Density-matrix conditions for a 10-site piece of the triangular lattice in the attractive Hubbard model

The sites, with one orbital each, lie on a triangular grid:

     1
   2   3   4   5
 6   7   8   9
          10

The 17 nearest-neighbour bonds are 1–2–3–4–5, 6–7–8–9–10, 1–3, 2–6, 2–7, 3–7, 3–8, 4–8, 4–9, 5–9 and 8–10. The Hamiltonian is H = −t Σ hᵢⱼ + U Σ nᵢ↑nᵢ↓, where hᵢⱼ = Σσ (c†ᵢσ cⱼσ + h.c.) hops along a bond. Here t = 1 and U = −2, so energies are in units of t.

We bound E₀, the lowest energy of this finite lattice model with eight electrons and any spin, by minimizing ⟨H⟩ under conditions that every two-electron density matrix obeys. The dual solutions are verified in interval arithmetic.

Bounds are rounded outwards (lower ones down, upper ones up). Gaps, gains and their percentages come from the printed numbers.

The one-electron levels are −3.792, −2.446, −0.797, −0.540, −0.165, 1, 1.370, 1.441, 1.872 and 2.056, so eight free electrons close a shell below a gap of 0.375. The best determinant found gives E₀ ≤ −18.5585 and a Lanczos vector of spin 0 over 44,100 determinants gives E₀ ≤ −19.0787, a correlation energy of 0.5202.

Averaged over spin rotations and the symmetry (1↔10, 2↔9, 3↔8, 4↔7, 5↔6), the one- and two-electron density matrices have 1355 distinct entries, which fix ⟨H⟩ and are tied by ⟨Σnᵢ⟩ = 8 and ⟨c†c(Σnᵢ − 8)⟩ = 0. Condition D asks for ⟨A†A⟩ ≥ 0 for every combination A of products cc, which gives blocks of 55 singlet and 45 triplet pairs. Alone, it lets all 28 electron pairs take the ground state of two electrons with the one-body terms divided by 7. That energy is at least −2.2000 for a singlet and −0.8911 for a triplet, so E₀ ≥ 28×(−2.2000) = −61.6000. This puts 3.80 electrons in one orbital.

Q does the same for c†c†, and G for c†c less a constant, with 100 charge and 100 spin operators. T1 and T2 ask for ⟨A†A + AA†⟩ ≥ 0 with A made of ccc or of c†cc, in which three-electron terms cancel. Here their terms lie on at most two sites or on one of the 32 connected triples. Symmetry splits the blocks further.

conditions | largest block | seconds | E₀ ≥ | gap/correlation energy
DQ | 30 | 1.2 | −58.327 | 7545%
DG | 50 | 2.8 | −19.257 | 34%
DQG | 50 | 2.7 | −19.2301 | 29%
DQG + T1 | 77 | 5.3 | −19.2135 | 26%
DQG + T2 terms within a bond | 56 | 4.2 | −19.2301 | 29%
DQG + T2 terms on any two sites | 140 | 6.5 | −19.2141 | 26%
DQG + T1 + T2 | 236 | 25 | −19.1505 | 14%

The optima found violate the missing conditions by these lowest eigenvalues, for A with a unit vector of coefficients over distinct products of spin orbitals.

optimum | Q (singlet, triplet) | G (charge, spin) | T1 (spin ½, 3/2) | T2 (spin ½, 3/2)
D | −1.6, −1.6 | −7.0, −11 | −2.1, −1.9 | −11, −11
DQ | imposed | −3.0, −3.0 | −0.47, −0.31 | −3.0, −3.0
DG | −0.022, −0.0020 | imposed | −0.0092, −0.0037 | −0.013, −0.0075
DQG | imposed | imposed | −0.0067, −0.0020 | −0.012, −0.0070
DQG + T1 | imposed | imposed | imposed | −0.0081, −0.0059

A most violated T2 operator at the DQG optimum has 3%, 59% and 38% of its weight on one, two and three sites. Of the 0.0796 that T1 and T2 gain together, T1 alone brings 21% and T2 within bonds 0%. Taking one block out of DQG lowers its unrounded bound by 38.603 for G's spin block, 0.027 for G's charge block, 0.026 for Q's singlets, 0.020 for D's singlets and 0.007 for D's triplets, and by under 0.001 for Q's triplets. Some of the uncertified optimal moments compare with the symmetry-averaged trial state's as follows.

moment | DQ | DQG | all five | trial state
⟨n₁⟩ | 0.900 | 0.791 | 0.806 | 0.805
⟨n₂⟩ | 0.727 | 0.623 | 0.611 | 0.598
⟨n₃⟩ | 0.725 | 0.817 | 0.815 | 0.815
⟨n₄⟩ | 0.766 | 0.669 | 0.668 | 0.656
⟨n₅⟩ | 0.882 | 1.100 | 1.100 | 1.127
⟨n₁↑n₁↓⟩ | 3.119 | 0.257 | 0.257 | 0.250
⟨n₂↑n₂↓⟩ | 2.502 | 0.151 | 0.135 | 0.123
⟨n₃↑n₃↓⟩ | 2.475 | 0.234 | 0.224 | 0.216
⟨n₄↑n₄↓⟩ | 2.632 | 0.176 | 0.167 | 0.155
⟨n₅↑n₅↓⟩ | 3.057 | 0.395 | 0.389 | 0.396
⟨h₁₂⟩ | 0.218 | 0.727 | 0.729 | 0.714
⟨h₁₃⟩ | 0.175 | 1.208 | 1.236 | 1.278
⟨h₂₃⟩ | 0.151 | 0.792 | 0.803 | 0.818
⟨h₂₆⟩ | 0.210 | 0.941 | 0.932 | 0.929
⟨h₂₇⟩ | 0.153 | 0.879 | 0.885 | 0.897
⟨S₁·S₂⟩ | −0.019 | −0.043 | −0.046 | −0.046
⟨S₁·S₃⟩ | −0.013 | −0.100 | −0.105 | −0.114
⟨S₂·S₃⟩ | −0.010 | −0.047 | −0.052 | −0.055
⟨S₂·S₆⟩ | −0.018 | −0.068 | −0.069 | −0.071
natural occupation 3 | 1.000 | 1.828 | 1.839 | 1.856
natural occupation 4 | 1.000 | 1.763 | 1.774 | 1.839
natural occupation 5 | 1.000 | 0.275 | 0.266 | 0.203
natural occupation 6 | 0.723 | 0.072 | 0.070 | 0.063

As U varies, the first three rungs give these lower bounds.

U | best determinant | trial spin | E₀ ≤ | DQ | DG | DQG | last gap/correlation energy
−4 | −22.874 | 0 | −24.199 | −113.692 | −24.748 | −24.690 | 37%
1 | −13.512 | 0 | −13.657 | −14.065 | −13.711 | −13.699 | 29%
2 | −11.945 | 0 | −12.455 | −13.518 | −12.680 | −12.637 | 36%
4 | −9.584 | 0 | −10.736 | −12.981 | −11.448 | −11.376 | 56%
8 | −6.931 | 0 | −8.874 | −12.558 | −10.356 | −10.234 | 70%
16 | −5.054 | 0 | −7.420 | −12.270 | −9.648 | −9.412 | 84%